Bounding an observable with 2-RDM conditions: 7 electrons in 6 orbitals of the radical O[C](O)O

The radical CH₃O₃ (SMILES O[C](O)O, with its heavy atoms numbered from the left). Bond lengths in Å: O1–C, C–O3 1.38. We keep 7 electrons in 6 atom-centred combinations of ROHF/6-31G orbitals of the doublet, and freeze the other 26. They are 1 = sp(O1→C), 2 = sp(C→O1), 3 = sp(C→O3), 4 = sp(O3→C), 5 = p(O1), 6 = sp(C).

H = Σ h_pq E_pq + ½ Σ (pq|rs)(E_pq E_rs − δ_qr E_ps), where E_pq = a_p†a_q + b_p†b_q, and a and b annihilate up and down electrons. Our bounds are for this finite model, defined by these rounded integrals, with h_pq = h_qp, (pq|rs) = (qp|rs) = (rs|pq) and all others zero. Repulsion integrals under 5 were replaced by their mean field. All energies are in millihartree.
h11 = −3928, h22 = −3370, h33 = −3176, h44 = −2996, h55 = −3373, h66 = −2810, h12 = −537, h13 = 5, h14 = −38, h16 = 16, h23 = −165, h24 = −53, h25 = 19, h26 = −76, h34 = −550, h35 = 27, h36 = −18, h45 = −3, h46 = −26, h56 = −123
(11|11) = 1030, (11|22) = 542, (11|33) = 386, (11|44) = 273, (11|55) = 769, (11|66) = 361, (22|22) = 800, (22|33) = 638, (22|44) = 390, (22|55) = 425, (22|66) = 572, (33|33) = 800, (33|44) = 542, (33|55) = 324, (33|66) = 572, (44|44) = 1030, (44|55) = 243, (44|66) = 385, (55|55) = 772, (55|66) = 309, (66|66) = 623
(12|12) = 16, (15|15) = 72, (23|23) = 60, (25|25) = 6, (26|26) = 54, (34|34) = 16, (36|36) = 50, (46|46) = 5
(11|12) = 6, (11|13) = −32, (11|16) = −24, (11|23) = 20, (11|24) = 11, (11|26) = 11, (11|35) = 5, (11|36) = −20, (11|45) = −5, (11|46) = 6, (11|56) = 15, (22|12) = 35, (22|23) = 20, (22|24) = 17, (22|26) = 7, (22|36) = −26, (22|46) = 9, (22|56) = 10, (33|13) = 15, (33|15) = −5, (33|16) = 8, (33|23) = 18, (33|26) = −27, (33|34) = 35, (33|35) = 7, (33|36) = 8, (44|13) = 10, (44|15) = −5, (44|16) = 9, (44|23) = 23, (44|24) = −31, (44|26) = −28, (44|34) = 6, (44|36) = 9, (44|46) = −23, (55|12) = −6, (55|13) = −23, (55|16) = −18, (55|23) = 18, (55|24) = 7, (55|26) = 10, (55|35) = 5, (55|36) = −16, (55|46) = 5, (55|56) = 9, (66|12) = 6, (66|13) = 8, (66|15) = 5, (66|16) = 10, (66|23) = −17, (66|24) = 9, (66|26) = 27, (66|36) = 25, (66|46) = 8, (66|56) = −6
(12|36) = −5, (15|16) = 5, (15|25) = 5, (15|26) = 14, (23|26) = −11, (23|34) = 5, (23|36) = −10, (25|26) = 9, (25|36) = 5, (26|36) = 8

We want two-sided bounds on A = E64, the bond order between sp(O3→C) and sp(C), in the lowest doublet. Which conditions matter for it? The variational 2-RDM (two-electron reduced density matrix) lower bound, or bootstrap, is a semidefinite program. Its unknowns are the one- and two-body moments (expectation values), and it minimizes ⟨H⟩ under conditions that the true state meets. The moments that it finds, the minimizer, need not be those of any state. They can be taken real, and averaged over spin rotations. For an open shell, averaging over rotations makes the program smaller but the bound weaker. We start with the sum rules ⟨N⟩ = 7, ⟨E_pq N⟩ = 7⟨E_pq⟩ and ⟨S²⟩ = ¾, and with ⟨O†O⟩ ≥ 0 for every O that removes two electrons (the P condition), adds two (Q) or moves one (G). To bound A, we minimize ⟨A⟩ or ⟨−A⟩ instead, with the ceiling ⟨H⟩ ≤ −15507.13, which is just above the energy of the trial state. At each step we try further conditions, going on to larger ones, up to a limit, if none gains much. We shortlist them by their results, and from that list keep the cheapest that narrows the range at least two thirds as much as the best. Tables also give the gain in the energy bound.

For orbital 1, say, α1 = a1†a1, β1 = b1†b1, α1′ = 1 − α1, n1 = E11, q1 = n1 − 1, S1 is its spin, and s1 projects on single occupation. A configuration lists the number of electrons in each orbital. We compare with a trial state, here the lowest doublet eigenvector, at −15507.141. Its main configurations, with their weights rounded down, are 111121 26.4%, 110221 17.4%, 201121 16.9%, 200221 10.3%, 021121 5.0%, 112021 4.9%. Numbers are computed in floating point unless they are called proved. Proved bounds are rounded outwards. Unproved energies and gains can be off by 1 in their last digit, as we round them so that they add up. Working uses the printed numbers, an expectation value given without working uses the unrounded moments, and a 0 may be a small number rounded.

The trial state has ⟨A⟩ = −0.0223. Adding λA to H, made Hermitian, would change its energy by λ⟨A⟩ − ½χλ² to second order, with χ = 0.756 per hartree. So actual states with a small extra energy g can shift ⟨A⟩ by about √(2χg). P, Q and G bound the energy by −15511.582, which is g = 4.452 below the ceiling, and that suggests a range of ±0.0820. Diagonalizing H + λA for all λ shows that actual doublet states within that g shift it by −0.0817 and +0.0824 at most.

Step 1. The range is −0.1036 to 0.0611, a width of 0.1647. We always look at the end that is further from the trial state's value. Here that is the upper end, the minimizer of ⟨−A⟩. We show a few of the moments, rounded, in units of 10⁻⁴. We mostly pick ones that differ a lot from the trial state's, or that A or a test below depends on.
moment | meaning | trial state | minimizer
S1·S6 | spin correlation of sp(O1→C) and sp(C) | −83 | −279
S2·S6 | spin correlation of sp(C→O1) and sp(C) | 84 | 275
S3·S4 | spin correlation of sp(C→O3) and sp(O3→C) | −3982 | −4026
S3·S6 | spin correlation of sp(C→O3) and sp(C) | 85 | 185
E35 | an electron from p(O1) to sp(C→O3) | −889 | −1002
E64 | an electron from sp(O3→C) to sp(C) | −223 | 611
E63q4 | an electron from sp(C→O3) to sp(C), times excess electrons in sp(O3→C) | 329 | −73
Against the trial state, the minimizer changes the terms of H that move no electrons by −3.89. Among the others, it saves most on moving an electron from sp(O3→C) to sp(C) (−2.13), then an electron from p(O1) to sp(C→O3) (−0.96), then an electron from sp(O1→C) to sp(C→O3) (−0.70).

In the first two steps we search separately for broken equations ⟨[H, E_pq]⟩ = 0, and may reserve a numbered test for one of them, even if other kinds of test promise more. To find the other numbered tests, we scan thousands of simple inequalities at the minimizer, and pick a few that it breaks, favouring short ones with a large estimated gain.

(1) An eigenstate's energy doesn't change to first order when sp(C) is rotated into sp(C→O3), so ⟨[H, E36]⟩ = 0. We write out the commutator's largest terms, with the moments as plain numbers, and add the others last.
⟨[H, E36]⟩ = ⟨−509 E64 − 25 s6 + 65 q3 + 23 E43n4 + 44 E65 + 95 E35 + 8.5 + …⟩ = −509(0.0611) − 25(0.9015) + 65(−0.248) + 23(0.611) + 44(0.2624) + 95(−0.1002) + 8.5 + (−5.29) ≈ −50.47, which is impossible.

Erdahl's T1 condition is ⟨O†O + OO†⟩ ≥ 0 for any sum O of products of three annihilators. The three-body terms cancel.
(2) This tests the amplitude for moving an electron from p(O1) to sp(O3→C) with the T1 operators u = a3a4b6, v = a3a5b6 and w = b3a4a6, writing (u,v) for ⟨u†v + vu†⟩.
(u,u) = ⟨α3α4β6 + α3′α4′β6′⟩ = ⟨1 − α3 − α4 − β6 + α3α4 + α3β6 + α4β6⟩ = 10000 − 3760 − 6229 − 5364 + 45 + 1933 + 3384 = 9
(v,v) = ⟨α3α5β6 + α3′α5′β6′⟩ = ⟨α5′ − α3α5′ + α3β6 − α5′β6⟩ = 428 − 178 + 1933 − 382 = 1801
(w,w) = ⟨β3α4α6 + β3′α4′α6′⟩ = ⟨1 − β3 − α4 − α6 + β3α4 + β3α6 + α4α6⟩ = 10000 − 3760 − 6229 − 5364 + 2728 + 1933 + 3273 = 2581
(u,v) = ⟨−a4†a5 + a4†a5α3 + a4†a5β6⟩ = −217 + 323 + 63 = 169
(u,w) = ⟨−a3†b6†b3a6⟩ = 123
(v,w) = 0
For O = 20u − 2v − w, (O,O) = 400(9) + 4(1801) + 2581 − 80(169) − 40(123) + 4(0) = −5055, which is impossible. The trial state gives 5175.

T2 is like T1, but for products of a creator followed by two annihilators. Braces limit O to some orbitals. Three sets in braces give the orbitals for each of O's three factors. Doublet or quartet limits O to that spin. We can ask that a few orbitals have a positive reduced density matrix, with only the electron numbers and spins that the other orbitals can complete. Its higher moments are new unknowns, shared with any other condition on those orbitals. A triangle inequality says that the probabilities of an occupation pattern on three spin orbitals and of its opposite have a nonnegative sum. The Brillouin conditions are ⟨[H, E_pq]⟩ = 0, which holds in any eigenstate.
A condition's cost is its number of Lagrange multipliers: one for an equation or inequality, and r(r + 1)/2 for each spin block with r rows, which makes 2034 for P, Q and G.
To search for good orbitals for a type of condition, we estimate the gains of many choices for the end that we look at, solve with up to three of the most promising, and list the best for that end. Other candidates may just take the orbitals of a numbered test. In all we solve with 15 conditions, and list 9.
condition | cost | energy gain | least ⟨A⟩ | greatest ⟨A⟩ | width
(1) alone | 1 | 0.000 | −0.0437 | 0.0003 | 0.0440
(2) with any coefficients | 6 | 0.090 | −0.1035 | 0.0598 | 0.1633
T1 on {3}{6}{4,5} | 13 | 0.113 | −0.1031 | 0.0597 | 0.1628
Brillouin conditions | 15 | 0.000 | −0.0341 | −0.0095 | 0.0246
quartet T2 on {3,4}†{1,3,4}{2,3,4} | 78 | 0.055 | −0.1030 | 0.0610 | 0.1640
density matrix of {3,4,6} | 104 | 0.282 | −0.1013 | 0.0577 | 0.1590
T1 on {2,3,4,6} | 220 | 0.491 | −0.0989 | 0.0565 | 0.1554
T1 on {2,6}{4,6}{1,3,4,5,6} | 433 | 1.068 | −0.0933 | 0.0505 | 0.1438
all triangle inequalities | 440 | 0.000 | −0.1036 | 0.0611 | 0.1647
The Brillouin conditions close 0% of the energy gap, but 85% of the range. We keep (1) alone.

Step 2. We look at the upper end, the minimizer of ⟨−A⟩.
moment | meaning | trial state | minimizer
S1·S6 | spin correlation of sp(O1→C) and sp(C) | −83 | −314
S3·S6 | spin correlation of sp(C→O3) and sp(C) | 85 | 193
E32 | an electron from sp(C→O1) to sp(C→O3) | 438 | 595
E45 | an electron from p(O1) to sp(O3→C) | 533 | 144
E64 | an electron from sp(O3→C) to sp(C) | −223 | 3

(3) An eigenstate's energy doesn't change to first order when sp(C→O3) is rotated into p(O1), so ⟨[H, E53]⟩ = 0.
⟨[H, E53]⟩ = ⟨−37 + 63 E65 − 476 E35n3 − 89 E63 + 37 q3 + 383 E35q1 − 8 E43 + …⟩ = −37 + 63(0.2729) − 476(−0.0206) − 89(0.1055) + 37(−0.2244) + 383(−0.0205) − 8(0.9468) + 9.12 ≈ −34, which is impossible.

(4) This tests the amplitude for moving an electron from sp(C→O1) to sp(O3→C) with the T1 operators u = a3a4b6, v = a2a3b6 and w = b3a4a6.
(u,u) = ⟨α3α4β6 + α3′α4′β6′⟩ = ⟨1 − α3 − α4 − β6 + α3α4 + α3β6 + α4β6⟩ = −6, which is already impossible
(v,v) = ⟨α2α3β6 + α2′α3′β6′⟩ = ⟨1 − α2 − α3 − β6 + α2α3 + α2β6 + α3β6⟩ = 2273
(w,w) = ⟨β3α4α6 + β3′α4′α6′⟩ = ⟨1 − β3 − α4 − α6 + β3α4 + β3α6 + α4α6⟩ = 2615
(u,v) = ⟨a4†a2 − a4†a2α3 − a4†a2β6⟩ = 105
(u,w) = ⟨−a3†b6†b3a6⟩ = 129
(v,w) = 0
For O = 20u − v − w, (O,O) = 400(−6) + 2273 + 2615 − 40(105) − 40(129) + 2(0) = −6872, which is impossible. The trial state gives 6926.

The stability condition is ⟨[O†, [H, O]]⟩ ≥ 0 for every combination O of the E_pq, which keeps N and S and so can't lower the energy.
We solve with 13 conditions, and list 9.
condition | cost | energy gain | least ⟨A⟩ | greatest ⟨A⟩ | width
(3) alone | 1 | 0.000 | −0.0412 | −0.0025 | 0.0387
T1 on {3}{6}{2,4} | 13 | 0.051 | −0.0437 | −0.0004 | 0.0433
Brillouin conditions | 15 | 0.000 | −0.0341 | −0.0095 | 0.0246
density matrix of {3,4,6} | 104 | 0.282 | −0.0431 | −0.0011 | 0.0420
T2 on {3,4}†{3,4,6}{3,4,6} | 192 | 0.024 | −0.0435 | 0.0000 | 0.0435
T1 on {2,3,4,6} | 220 | 0.491 | −0.0424 | −0.0013 | 0.0411
density matrices of {1,2,3}, {1,2,6} and {3,4,6} | 312 | 0.727 | −0.0417 | −0.0024 | 0.0393
all triangle inequalities | 440 | 0.000 | −0.0437 | 0.0002 | 0.0439
stability condition | 666 | 0.000 | −0.0437 | 0.0003 | 0.0440
We keep the Brillouin conditions.

Step 3. We look at the upper end, the minimizer of ⟨−A⟩.
moment | meaning | trial state | minimizer
S1·S6 | spin correlation of sp(O1→C) and sp(C) | −83 | −279
S2·S6 | spin correlation of sp(C→O1) and sp(C) | 84 | 273
S3·S6 | spin correlation of sp(C→O3) and sp(C) | 85 | 202
E32 | an electron from sp(C→O1) to sp(C→O3) | 438 | 455
E64 | an electron from sp(O3→C) to sp(C) | −223 | −95

(5) This tests the amplitude for moving an electron from sp(O3→C) to sp(C) with the T1 operators u = a3a4b6, v = a3a6b6 and w = a3b5a6.
(u,u) = ⟨α3α4β6 + α3′α4′β6′⟩ = ⟨1 − α3 − α4 − β6 + α3α4 + α3β6 + α4β6⟩ = 4
(v,v) = ⟨α3α6β6 + α3′α6′β6′⟩ = ⟨1 − α3 − α6 − β6 + α3α6 + α3β6 + α6β6⟩ = 367
(w,w) = ⟨α3β5α6 + α3′β5′α6′⟩ = ⟨β5′ − α3β5′ + α3α6 − β5′α6⟩ = 1946
(u,v) = ⟨−a6†a4 + a6†a4α3 + a6†a4β6⟩ = 60
(u,w) = ⟨−a4†b6†b5a6⟩ = 77
(v,w) = ⟨b6†b5 − b6†b5α3 − b6†b5α6⟩ = −427
For O = 9u − 2v − w, (O,O) = 81(4) + 4(367) + 1946 − 36(60) − 18(77) + 4(−427) = −1516, which is impossible. The trial state gives 1242.

T2′ extends T2 by letting each of its two squares add its own single annihilators, on any of the same orbitals, to O.
We solve with 23 conditions, and list 10.
condition | cost | energy gain | least ⟨A⟩ | greatest ⟨A⟩ | width
(5) with any coefficients | 6 | 0.013 | −0.0341 | −0.0098 | 0.0243
T1 on {3}{6}{4,5,6} | 18 | 0.120 | −0.0340 | −0.0099 | 0.0241
T1 on {3,4,5,6} | 220 | 0.321 | −0.0334 | −0.0105 | 0.0229
T2′ on {4,6}†{2}{1,2,4,6} | 274 | 0.021 | −0.0340 | −0.0099 | 0.0241
quartet T2 on {1,2,3,4} | 300 | 0.170 | −0.0339 | −0.0101 | 0.0238
T2 on {4,6}†{1,2}{2,4,6} | 308 | 0.054 | −0.0339 | −0.0099 | 0.0240
density matrix of {2,3,4,6} | 846 | 1.810 | −0.0308 | −0.0140 | 0.0168
T1 on {1,2,3,4,6} | 875 | 1.689 | −0.0307 | −0.0128 | 0.0179
T2 on {1,2,3,4,6}†{4,6}{2,3,4,6} | 2155 | 0.813 | −0.0327 | −0.0113 | 0.0214
T2′ on {1,4,5,6}†{1,3,4}{1,4,6} | 2511 | 1.318 | −0.0318 | −0.0122 | 0.0196
We keep the density matrix of {2,3,4,6}.

Step 4. We look at the lower end, the minimizer of ⟨A⟩. The unit is now 10⁻⁵.
moment | meaning | trial state | minimizer
q4q6 | excess electrons in sp(O3→C) times excess electrons in sp(C) | 1019 | 718
S1·S4 | spin correlation of sp(O1→C) and sp(O3→C) | 507 | 1278
S3·S6 | spin correlation of sp(C→O3) and sp(C) | 845 | 200
E62 | an electron from sp(C→O1) to sp(C) | 11511 | 12380
E64 | an electron from sp(O3→C) to sp(C) | −2227 | −3077

(6) This tests the amplitude for moving an electron from p(O1) to sp(C→O3) with the T1 operators u = a3a4a6 and v = a4a5a6.
(u,u) = ⟨α3α4α6 + α3′α4′α6′⟩ = ⟨1 − α3 − α4 − α6 + α3α4 + α3α6 + α4α6⟩ = 195
(v,v) = ⟨α4α5α6 + α4′α5′α6′⟩ = ⟨α5′ − α4α5′ + α4α6 − α5′α6⟩ = 30090
(u,v) = ⟨a3†a5 − a3†a5α4 − a3†a5α6⟩ = 2632
For O = 11u − v, (O,O) = 121(195) + 30090 − 22(2632) = −4219, which is impossible. The trial state gives 6025.

We solve with 12 conditions, and list 7.
condition | cost | energy gain | least ⟨A⟩ | greatest ⟨A⟩ | width
quartet T1 | 210 | 0.204 | −0.0301 | −0.0145 | 0.0156
T1 on {3,4,5,6} | 220 | 0.086 | −0.0305 | −0.0142 | 0.0163
density matrix of {3,4,5,6} | 846 | 0.432 | −0.0289 | −0.0146 | 0.0143
T1 on {1,2,3,5,6} | 875 | 0.751 | −0.0291 | −0.0153 | 0.0138
T2 on {1,2,6}†{1,2,6}{1,2,3,6} | 1206 | 0.604 | −0.0300 | −0.0152 | 0.0148
all of T1 | 2695 | 1.585 | −0.0269 | −0.0172 | 0.0097
T2′ on {1,2,4,6}†{1,2,3,6}{1,2,3,6} | 3075 | 1.047 | −0.0291 | −0.0168 | 0.0123
We keep all of T1.

Step 5. We look at the upper end, the minimizer of ⟨−A⟩. The unit is now 10⁻⁴.
moment | meaning | trial state | minimizer
S1·S6 | spin correlation of sp(O1→C) and sp(C) | −83 | −219
S2·S6 | spin correlation of sp(C→O1) and sp(C) | 84 | 212
E32 | an electron from sp(C→O1) to sp(C→O3) | 438 | 451
E42 | an electron from sp(C→O1) to sp(O3→C) | 12 | 20
E64 | an electron from sp(O3→C) to sp(C) | −223 | −172

We solve with 15 conditions, and list 8.
condition | cost | energy gain | least ⟨A⟩ | greatest ⟨A⟩ | width
quartet T2 on {1,2,3,6} | 300 | 0.115 | −0.0267 | −0.0175 | 0.0092
stability condition | 666 | 0.000 | −0.0269 | −0.0172 | 0.0097
T1 on {1,2,3,4,5} | 875 | 0.000 | −0.0269 | −0.0172 | 0.0097
density matrices of {1,2,3,6} and {1,2,4,6} | 1692 | 0.585 | −0.0253 | −0.0194 | 0.0059
quartet T2 on {1,2,3,4,5,6}†{1,3,5,6}{2,3,5,6} | 1830 | 0.249 | −0.0264 | −0.0180 | 0.0084
T2′ on {1,2,3,6} | 2928 | 0.269 | −0.0265 | −0.0184 | 0.0081
T2 on {1,2,3,5,6}†{1,2,5,6}{1,2,5,6} | 3705 | 0.109 | −0.0267 | −0.0176 | 0.0091
quartet T2 | 4095 | 0.361 | −0.0259 | −0.0184 | 0.0075
We keep the density matrices of {1,2,3,6} and {1,2,4,6}.

For comparison, we add whole conditions to P, Q and G in place of ours.
condition | cost | energy gap | width | width with the Brillouin conditions too
all of T1 | 2695 | 1.315 | 0.0897 | 0.0111
all of T2′ | 30201 | 0.071 | 0.0222 | 0.0024

For the member of the multiplet with Sz = S, which S₊ annihilates, instead of the average over rotations, P, Q and G alone would cost 5772 and leave an energy gap of 1.795.

For the conditions that we kept, the Lagrange multipliers write A and −A as constants plus terms with nonnegative expectation values (sum-of-squares certificates, too long to print). Rounding them and the trial state, checking in exact arithmetic and rounding the result outwards proves −0.0254 ≤ ⟨A⟩ ≤ −0.0193.